Concavity between exact solutions for a sextic potential in two dimensions

(a) A particle in two dimensions has H = −∇² + V with V = 9r⁶/4 + 6r⁴ − 19r²/2 (ħ²/2m = 1). E₀ is its lowest energy with angular momentum ℓ = 1. Enclose E₀ using nearby potentials whose lowest states are known in closed form.
(b) As in (a), with V = 9r⁶/4 + 6r⁴ − 25r²/2 and ℓ = 2.
(c) As in (a), with V = 9r⁶/4 + 6r⁴ − 31r²/2 and ℓ = 3.

Bounds, including those on roots, are rounded outwards (lower ones down, upper ones up). Gaps and percentages come from the rounded numbers as printed.

(a) Writing ψ = re^(iθ)f(r) makes f a radial function in 4 dimensions, with ∇²f = f″ + 3f′/r and weight r³.

Let λ be the coefficient of r² in V, here −19/2. The lowest level E(λ) is a minimum of linear functions, so it is concave. With φ = e^(−3r⁴/8 − r²),
  Hφ = [(λ + 5)r² + 8]φ
  H(r²φ) = [(λ + 11)r⁴ + 16r² − 8]φ
  H(r⁴φ) = [(λ + 17)r⁶ + 24r⁴ − 24r²]φ
At λ = −6N − 5, H keeps polynomials of degree N in r², times φ. The N + 1 eigenfunctions so found have at most N nodes, so they are the lowest.

N = 0, λ = −5: E = 8.

N = 1, λ = −11: the matrix [[8, −8], [−6, 16]] has the characteristic polynomial (E − 4)(E − 20), with lowest root 4.

N = 2, λ = −17: the matrix [[8, −8, 0], [−12, 16, −24], [0, −6, 24]] has the characteristic polynomial E³ − 48E² + 464E + 384, with lowest root between −0.766 and −0.7659.

The chord from N = 0 to 1 lies under the curve, so E₀ ≥ (1/4)(8) + (3/4)(4) ≥ 5. The chord from N = 2 to 1, continued, lies over it: E₀ ≤ (5/4)(4) − (1/4)(−0.766) ≤ 5.1915.

A trial state does better. Take f = (1 + 4r²)φ with φ = e^(−5r²/2), so that f′/φ = 3r − 20r³. Averaging over the normalized φ², ⟨rⁿ⁺²⟩/⟨rⁿ⟩ = (n + 4)/10, so ⟨r²⟩ = 2/5, ⟨r⁴⟩ = 6/25, ⟨r⁶⟩ = 24/125, ⟨r⁸⟩ = 24/125 and ⟨r¹⁰⟩ = 144/625. Then
  norm = ⟨16r⁴ + 8r² + 1⟩ = 96/25 + 16/5 + 1 = 201/25
  kinetic = ⟨400r⁶ − 120r⁴ + 9r²⟩ = 384/5 − 144/5 + 18/5 = 258/5
  potential = ⟨36r¹⁰ + 114r⁸ − 407r⁶/4 − 70r⁴ − 19r²/2⟩ = 5184/625 + 2736/125 − 2442/125 − 84/5 − 19/5 = −6221/625
and E₀ ≤ (258/5 − 6221/625)/(201/25) = 26029/5025 < 5.1800.

So 5.0000 ≤ E₀ ≤ 5.1800, a gap of 2.2% of the height above the bottom of the well (8.12). Numerically (uncertified) E₀ ≈ 5.06454. On the same scale the lower bound misses it by 0.79%, and the upper bounds 5.1915 and 5.1800 by 1.6% and 1.4%.

(b) Writing ψ = r²e^(2iθ)f(r) makes f a radial function in 6 dimensions, with ∇²f = f″ + 5f′/r and weight r⁵.

Let λ be the coefficient of r² in V, here −25/2. With φ = e^(−3r⁴/8 − r²),
  Hφ = [(λ + 8)r² + 12]φ
  H(r²φ) = [(λ + 14)r⁴ + 20r² − 12]φ
  H(r⁴φ) = [(λ + 20)r⁶ + 28r⁴ − 32r²]φ
At λ = −6N − 8, H keeps polynomials of degree N in r², times φ.

N = 0, λ = −8: E = 12.

N = 1, λ = −14: the matrix [[12, −12], [−6, 20]] has the characteristic polynomial E² − 32E + 168, with lowest root 16 − 2√22, between 6.6191 and 6.6192.

N = 2, λ = −20: the matrix [[12, −12, 0], [−12, 20, −32], [0, −6, 28]] has the characteristic polynomial E³ − 60E² + 800E − 384, with lowest root between 0.4984 and 0.4985.

The chord from N = 0 to 1 lies under the curve, so E₀ ≥ (1/4)(12) + (3/4)(6.6191) ≥ 7.9643. The chord from N = 2 to 1, continued, lies over it: E₀ ≤ (5/4)(6.6192) − (1/4)(0.4984) ≤ 8.1494.

A rough trial state does no better. Take f = (1 + 5r²)φ with φ = e^(−5r²/2), so that f′/φ = 5r − 25r³. Averaging over the normalized φ², ⟨rⁿ⁺²⟩/⟨rⁿ⟩ = (n + 6)/10, so ⟨r²⟩ = 3/5, ⟨r⁴⟩ = 12/25, ⟨r⁶⟩ = 12/25, ⟨r⁸⟩ = 72/125 and ⟨r¹⁰⟩ = 504/625. Then
  norm = ⟨25r⁴ + 10r² + 1⟩ = 12 + 6 + 1 = 19
  kinetic = ⟨625r⁶ − 250r⁴ + 25r²⟩ = 300 − 120 + 15 = 195
  potential = ⟨225r¹⁰/4 + 345r⁸/2 − 1001r⁶/4 − 119r⁴ − 25r²/2⟩ = 1134/25 + 2484/25 − 3003/25 − 1428/25 − 15/2 = −2001/50
and E₀ ≤ (195 − 2001/50)/19 = 7749/950 < 8.1569.

So 7.9643 ≤ E₀ ≤ 8.1494, a gap of 1.4% of the height above the bottom of the well (13.1). Numerically (uncertified) E₀ ≈ 8.02916. On the same scale the lower bound misses it by 0.50%, and the upper bounds 8.1494 and 8.1569 by 0.92% and 0.98%.

(c) Writing ψ = r³e^(3iθ)f(r) makes f a radial function in 8 dimensions, with ∇²f = f″ + 7f′/r and weight r⁷.

Let λ be the coefficient of r² in V, here −31/2. With φ = e^(−3r⁴/8 − r²),
  Hφ = [(λ + 11)r² + 16]φ
  H(r²φ) = [(λ + 17)r⁴ + 24r² − 16]φ
  H(r⁴φ) = [(λ + 23)r⁶ + 32r⁴ − 40r²]φ
At λ = −6N − 11, H keeps polynomials of degree N in r², times φ.

N = 0, λ = −11: E = 16.

N = 1, λ = −17: the matrix [[16, −16], [−6, 24]] has the characteristic polynomial E² − 40E + 288, with lowest root 20 − 4√7, between 9.4169 and 9.417.

N = 2, λ = −23: the matrix [[16, −16, 0], [−12, 24, −40], [0, −6, 32]] has the characteristic polynomial E³ − 72E² + 1232E − 2304, with lowest root between 2.1266 and 2.1267.

The chord from N = 0 to 1 lies under the curve, so E₀ ≥ (1/4)(16) + (3/4)(9.4169) ≥ 11.0626. The chord from N = 2 to 1, continued, lies over it: E₀ ≤ (5/4)(9.417) − (1/4)(2.1266) ≤ 11.2396.

A rough trial state does no better. Take f = φ = r^(3/2) e^(−5r²/2), so that f′/φ = 3/(2r) − 5r. Averaging over the normalized φ², ⟨rⁿ⁺²⟩/⟨rⁿ⟩ = (n + 11)/10, so ⟨1/r²⟩ = 10/9, ⟨r²⟩ = 11/10, ⟨r⁴⟩ = 143/100 and ⟨r⁶⟩ = 429/200. Then
  kinetic = ⟨25r² − 15 + 9/(4r²)⟩ = 55/2 − 15 + 5/2 = 15
  potential = ⟨9r⁶/4 + 6r⁴ − 31r²/2⟩ = 3861/800 + 429/50 − 341/20 = −583/160
and E₀ ≤ 15 − 583/160 = 1817/160 < 11.3563.

So 11.0626 ≤ E₀ ≤ 11.2396, a gap of 0.95% of the height above the bottom of the well (18.6). Numerically (uncertified) E₀ ≈ 11.12593. On the same scale the lower bound misses it by 0.34%, and the upper bounds 11.2396 and 11.3563 by 0.61% and 1.2%.